A ground-state bootstrap for a spin-½ chain with XIX, XZ, ZX and Z terms

Each site n ∈ ℤ has a spin ½, with Pauli matrices Xₙ, Yₙ, Zₙ, and

H = Σₙ [−XₙXₙ₊₂ + 1.5 (XₙZₙ₊₁ + ZₙXₙ₊₁) + Zₙ].

Without a trial state, bound ⟨ZₙXₙ₊₁⟩ and the energy per site, e, in every translation-invariant ground state.

Bounds are rounded outwards (lower ones down, upper ones up). Widths and percentages come from the printed bounds.

A ground state is stationary and no local operator A can lower its energy, so ⟨[H, A]⟩ = 0 and ⟨A†[H, A]⟩ ≥ 0. Here

[H, Xₙ] = 2i(Yₙ + 1.5Xₙ₋₁Yₙ + 1.5YₙXₙ₊₁),
[H, Yₙ] = 2i(−Xₙ − 1.5Xₙ₋₁Xₙ + 1.5Zₙ₋₁Zₙ − 1.5XₙXₙ₊₁ + 1.5ZₙZₙ₊₁ − Xₙ₋₂Zₙ − ZₙXₙ₊₂),
[H, Zₙ] = 2i(−1.5Zₙ₋₁Yₙ − 1.5YₙZₙ₊₁ + Xₙ₋₂Yₙ + YₙXₙ₊₂).

A semidefinite program over locally translation-invariant density matrices on four spins gives only ⟨ZₙXₙ₊₁⟩ ≥ −0.708. Each line adds one equation, or the real part of one inequality, rescaled and with its strings translated to the origin. It was picked for its gain and brevity, from up to 12 violated ones tried at that step. Its value at the previous optimum and the program's new bound follow. Any last steps that gained almost nothing are left out.
- A = Z₁Y₂: ⟨3Z₁ − 2Z₁X₂ − 2X₁Z₂Z₃ + 2Y₁Y₂X₃ − 3Z₁X₂X₃ − 3Z₁Y₂Y₃ + 3Z₁Z₂Z₃ − 2Z₁Z₂X₄ + 2X₁Y₃Y₄⟩ = 0 (was 1.41), and now ⟨ZₙXₙ₊₁⟩ ≥ −0.699.
- A = 2Z₁ − X₂ + 2iY₁Z₂: ⟨10Z₁ + 51X₁Z₂ − 12Y₁Y₂ − Z₁X₂ − 48X₁X₃ + 24Z₁Z₃ − 16X₁Z₄⟩ ≤ −24 (was 63.41), and now ⟨ZₙXₙ₊₁⟩ ≥ −0.693.

Starting afresh from ⟨ZₙXₙ₊₁⟩ ≤ 0.708:
- A = X₁ − 2iY₁X₂: ⟨8X₁ + 18Z₁ + 15X₁Z₂ + 39Z₁X₂ − 4X₁X₃⟩ ≤ −12 (was 27.58), and now ⟨ZₙXₙ₊₁⟩ ≤ 0.144.
- A = Z₁Y₂: ⟨3Z₁ − 2Z₁X₂ − 2X₁Z₂Z₃ + 2Y₁Y₂X₃ − 3Z₁X₂X₃ − 3Z₁Y₂Y₃ + 3Z₁Z₂Z₃ − 2Z₁Z₂X₄ + 2X₁Y₃Y₄⟩ = 0 (was −5.25), and now ⟨ZₙXₙ₊₁⟩ ≤ 0.084.
- A = 2X₁ − Z₂ − 2iY₁X₂: ⟨16X₁ + 24Z₁ + 15X₁Z₂ − 12Y₁Y₂ + 51Z₁X₂ + 4X₁X₃⟩ ≤ −24 (was −11.81), and now ⟨ZₙXₙ₊₁⟩ ≤ −0.015.
- A = 2Y₂ + iX₁X₂ − iZ₁Z₂: ⟨4X₁ + 6Z₁ + 17X₁Z₂ + 12Y₁Y₂ + 21Z₁X₂ − 6X₁X₃ + 6Z₁Z₃ − 4Z₁X₄⟩ ≤ −12 (was 2.82), and now ⟨ZₙXₙ₊₁⟩ ≤ −0.094.

Starting afresh from e ≤ 2.174:
- A = 2Y₁ + 2iX₁X₂ − iZ₁Z₂: ⟨8X₁ + 12Z₁ + 33X₁Z₂ + 18Y₁Y₂ + 29Z₁X₂ + 6Z₁Z₃ − 4X₁Z₄⟩ ≤ −18 (was 55.36), and now e ≤ 0.497.
- A = X₁ − iY₁X₂ − iZ₁Y₂: ⟨8Z₁ + 3X₁Z₂ − 6Y₁Y₂ + 25Z₁X₂ − 12X₁X₃ − 6Z₁Z₃ + 4X₁Z₄⟩ ≤ −6 (was 29.89), and now e ≤ −0.239.
- A = Z₁ − X₂ + iY₁Z₂: ⟨4Z₁ + 15X₁Z₂ − 6Y₁Y₂ − Z₁X₂ − 12X₁X₃ + 6Z₁Z₃ − 4X₁Z₄⟩ ≤ −6 (was 6.44), and now e ≤ −0.637.

The state may be averaged over complex conjugation and over the Pauli strings that commute with H, which settles many equations. With the remaining ones that fit the window (for single strings A within it), and the inequalities of all A on k adjacent spins, the bounds are as follows. Widths are those of e, relative to the estimate |e| ≈ 2.95195 from the trial state below.

spins | k | equations | ⟨ZₙXₙ₊₁⟩ | e | width / |e| | time
3 | 1 | 1 | −0.708 to 0.507 | −3.196 to −0.111 | 105% | 0.07 s
4 | 2 | 6 | −0.684 to −0.284 | −3.058 to −1.099 | 66% | 0.1 s
5 | 3 | 28 | −0.618 to −0.546 | −2.9775 to −1.927 | 36% | 2 s
6 | 3 | 120 | −0.609 to −0.575 | −2.975 to −2.313 | 22% | 36 s

A matrix-product state of bond dimension 16 has ⟨ZₙXₙ₊₁⟩ = −0.6018 and proves e ≤ −2.95195. On five spins:

conditions | ⟨ZₙXₙ₊₁⟩
equations only | −0.638 to 0.594
equations, k = 1 | −0.638 to 0.346
equations, k = 2 | −0.631 to −0.308
equations, k = 3 | −0.618 to −0.546
e ≤ −2.95195 only | −0.638 to −0.576
equations, k = 3, e ≤ −2.95195 | −0.613 to −0.600

On five spins positivity alone gives e ≥ −2.9880, and commutators raise that to −2.9775, closing about 29% of its gap to −2.95195. Without a trial state, the best bounds are −0.609 ≤ ⟨ZₙXₙ₊₁⟩ ≤ −0.575 and −2.975 ≤ e ≤ −2.313. They come from the first table's row for six spins. The programs' certificates are not printed.